Weighted cluster bounds for the t–J model on the frustrated diamond chain at n = 8/9

Spin-½ electrons move on an infinite one-dimensional lattice with sites A, B and C in each cell, and the operators c are projected so that no site is doubly occupied. Each cell's bonds, with the far end's cell offset in brackets, are of two types:
  α (sides): A–B, A–C, B–A(1), C–A(1)
  β (short diagonals): B–C
Coordination numbers are 4 for A, and 3 for B and C.

  H = Σ_bonds [−t T_ij + J(S_i·S_j − (1/4) n_i n_j)],

with T_ij = Σ_σ (c†_iσ c_jσ + h.c.), n_i = n_i↑ + n_i↓ and S_i the spin at i. Here t = −1 and J = 0.2. There are n = 8/9 electrons per site, or 8/3 per cell, and e is the ground-state energy per site. How well do clusters of 2 to 10 sites bound e from below?

Bounds are rounded outwards (lower ones down, upper ones up), and levels are rounded down unless marked “about”. Unless stated otherwise, gaps and percentages come from the printed numbers.

Single bonds. Sharing each site's terms equally among its bonds writes H − μ Σ n_i, with μ = 2.8, as a sum of two-site operators h.
  α, 4 per cell (1 = A, 2 = B): h = T_12 + 0.2 S_1·S_2 − 0.05 n_1 n_2 − 0.7 n_1 − (14/15) n_2. With N = 0 to 2 electrons the lowest levels are 0, −1.8235 and −11/6.
  β, 1 per cell (1 = B, 2 = C): h = T_12 + 0.2 S_1·S_2 − 0.05 n_1 n_2 − (14/15)(n_1 + n_2). The levels are 0, −29/15 and −31/15.
A cell has ⟨Σ n_i⟩ = 8/3, so e ≥ [4 × (−1.8334) − 2.0667 + 2.8 × 8/3]/3 ≥ −0.6446.

Upper bounds come from trial states. Uncorrelated sites, filled at random, have energy −16/243. A Fermi sea with one fixed spin direction on each site in a tripled cell (a net spin of 0.33 per site, densities that differ by up to 0.20 on equivalent sites) gives e ≤ −0.37563. Matrix-product states of bond dimension 16, 40 and 100 give e ≤ −0.44767, −0.44830 and −0.44839. A gap is the distance from a lower bound to −0.44839, relative to the energy −16/243 + 0.44839 ≈ 0.38255 gained over the uncorrelated sites.

Anderson's clusters. Averaging a ground state over the lattice's symmetries keeps its energy and gives equivalent terms equal means. The equivalent sites are B ~ C. So if a cluster operator h has the same total coefficient, for each type of term, as one cell of H − μ Σ n_i, then 3e − (8/3)μ = ⟨h⟩, which is at least the lowest level λ of h over all sectors of particle number and Sᶻ. Each bound has its own best μ, and a cluster's means refer to a mixture of the lowest states of h with the right density. The table gives the lower bound on e when each total is shared equally, and when the shares are optimized. Sites are named by position, so B1 is site B of cell 1.
row | sites | shape | bonds | largest sector | equal weights | optimized | gap | seconds
(a) | A0 B0 C0 | triangle | 2α 1β | 6 | −0.50804 | −0.50804 | 16% | <0.1
(b) | A0 B0 C0 A1 | two triangles | 4α 1β | 12 | −0.48216 | −0.48216 | 8.8% | <0.1
(c) | B0 C0 A1 B1 C1 | two triangles | 4α 2β | 30 | −0.49238 | −0.49238 | 11% | <0.1
(d) | A0 B0 C0 A1 B1 | two triangles, one dangling site | 5α 1β | 30 | −0.51463 | −0.47451 | 6.8% | 0.1
(e) | A0 B0 C0 A1 B1 C1 | three triangles | 6α 2β | 90 | −0.49530 | −0.46921 | 5.4% | 0.2
(f) | A0 B0 C0 A1 B1 C1 A2 | four triangles | 8α 2β | 210 | −0.47709 | −0.46234 | 3.6% | 0.3
(g) | B0 C0 A1 B1 C1 A2 B2 C2 | four triangles | 8α 3β | 560 | −0.48979 | −0.46411 | 4.1% | 0.6
(h) | A0 B0 C0 A1 B1 C1 A2 B2 | four triangles, one dangling site | 9α 2β | 560 | −0.50092 | −0.46153 | 3.4% | 1
(i) | A0 B0 C0 A1 B1 C1 A2 B2 C2 | five triangles | 10α 3β | 1680 | −0.48986 | −0.46079 | 3.2% | 4
(j) | A0 B0 C0 A1 B1 C1 A2 B2 C2 A3 | six triangles | 12α 3β | 4200 | −0.47579 | −0.45642 | 2.1% | 4
With equal weights (c), (d), (e), (g), (h) and (i) each lose to some smaller cluster. Optimized, (d) with 5 sites beats every equal-weight row.

Number the sites as listed, from 1. Row (d) has bonds α 12 13 24 34 45, β 23. Its optimized weights, at μ = 2.55, round to
  h = 1.89(T_12 + T_13)/2 + 1.74(T_24 + T_34)/2 + 0.37 T_45 + T_23 + 0.43(S_1·S_2 + S_1·S_3)/2 + 0.31(S_2·S_4 + S_3·S_4)/2 + 0.06 S_4·S_5 + 0.2 S_2·S_3 − 0.32(n_1 n_2 + n_1 n_3)/2 − 0.4(n_2 n_4 + n_3 n_4)/2 + 0.52 n_4 n_5 − 0.05 n_2 n_3 − 0.95 n_1 − 1.6 n_4 − 4.28(n_2 + n_3)/2 − 0.82 n_5.
With 0, 1, 2, … electrons the lowest levels are about 0.00, −3.14, −6.28, −7.86, −8.225, −8.224. The proved minimum gives e ≥ [−8.22506 + 2.55 × 8/3]/3 = −0.47502. A separate certificate, not shown, has less rounded coefficients, and its own minimum over all particle numbers gives −0.47451.

Row (e) has bonds α 12 13 24 34 45 46, β 23 56. Its optimized weights, at μ = 2.61, round to
  h = 1.77(T_12 + T_13)/2 + 1.62(T_24 + T_34)/2 + 0.61(T_45 + T_46)/2 + 0.37 T_23 + 0.63 T_56 + 0.33(S_1·S_2 + S_1·S_3)/2 + 0.3(S_2·S_4 + S_3·S_4)/2 + 0.17(S_4·S_5 + S_4·S_6)/2 + 0.19 S_2·S_3 + 0.01 S_5·S_6 − 0.03(n_1 n_2 + n_1 n_3)/2 − 0.18(n_2 n_4 + n_3 n_4)/2 + 0.01(n_4 n_5 + n_4 n_6)/2 − 0.41 n_2 n_3 + 0.36 n_5 n_6 − 1.19 n_1 − 1.42 n_4 − 2.8(n_2 + n_3)/2 − 2.42(n_5 + n_6)/2.
The levels are about 0.00, −2.89, −5.23, −7.05, −8.09, −8.368, −8.367. The proved minimum gives e ≥ [−8.36797 + 2.61 × 8/3]/3 ≥ −0.46933. A separate certificate with less rounded coefficients gives −0.46921.

Row (f) has bonds α 12 13 24 34 45 46 57 67, β 23 56. In its certificate, at μ = 2.61, h is the sum over rows of the coefficient times the average of the operators.
operators | equal share | mean at equal shares (uncertified) | optimized coefficient, rounded
T_ij on α bonds, total 4:
  T_12, T_13, T_57, T_67 | 1/2 | −0.14 | 1.84
  T_24, T_34, T_45, T_46 | 1/2 | −0.31 | 2.16
S_i·S_j on α bonds, total 0.8:
  S_1·S_2, S_1·S_3, S_5·S_7, S_6·S_7 | 1/2 | −0.29 | 0.25
  S_2·S_4, S_3·S_4, S_4·S_5, S_4·S_6 | 1/2 | −0.17 | 0.55
n_i n_j on α bonds, total −0.2:
  n_1 n_2, n_1 n_3, n_5 n_7, n_6 n_7 | 1/2 | 0.83 | 0.18
  n_2 n_4, n_3 n_4, n_4 n_5, n_4 n_6 | 1/2 | 0.64 | −0.38
n_i on A, total −2.61:
  n_1, n_7 | 2/3 | 0.94 | −1.46
  n_4 | 1/3 | 0.74 | −1.15
The terms that leave no choice add (T_23 + T_56)/2 + 0.2(S_2·S_3 + S_5·S_6)/2 − 0.05(n_2 n_3 + n_5 n_6)/2 − 5.22(n_2 + n_3 + n_5 + n_6)/4.
The levels are about 0.00, −2.20, −4.03, −5.87, −7.32, −8.15, −8.347, −8.349. The proved minimum gives e ≥ [−8.34881 + 2.61 × 8/3]/3 ≥ −0.46294. A separate certificate with less rounded coefficients gives −0.46234. Equal weights let ⟨n_1⟩ exceed ⟨n_4⟩ by 0.20, and the optimum brings both to about 0.87.

Reweighting (f) gains 0.01475, or 51% of its gap at equal weights. By the unrounded bounds of separate runs, reweighting only n_i n_j gives 89% of that gain, only n_i gives 89%, only T_ij gives 77% and only S_i·S_j gives 22%. Reweighting all but n_i n_j gives over 99%, all but n_i gives over 99%, all but T_ij gives 99% and all but S_i·S_j gives 90%.

The gap 0.01395 of (f) splits among the terms of H by the difference of their uncertified means:
term | coefficient per site | mean in the bound | in the best trial state | part of the gap
T_ij on α bonds | 4/3 | −0.21320 | −0.20302 | 0.01357
T_ij on β bonds | 1/3 | −0.20649 | −0.20549 | 0.00033
Four smaller terms, not listed, make up 0.00002. These approximate parts add up to 0.01392.

Result: −0.45642 ≤ e ≤ −0.44839, a gap of 2.1%. The lower bound comes from row (j), by a separate certificate that is not shown. The best mean-field energy found, −0.37563, is too high by 0.07276 to 0.08079.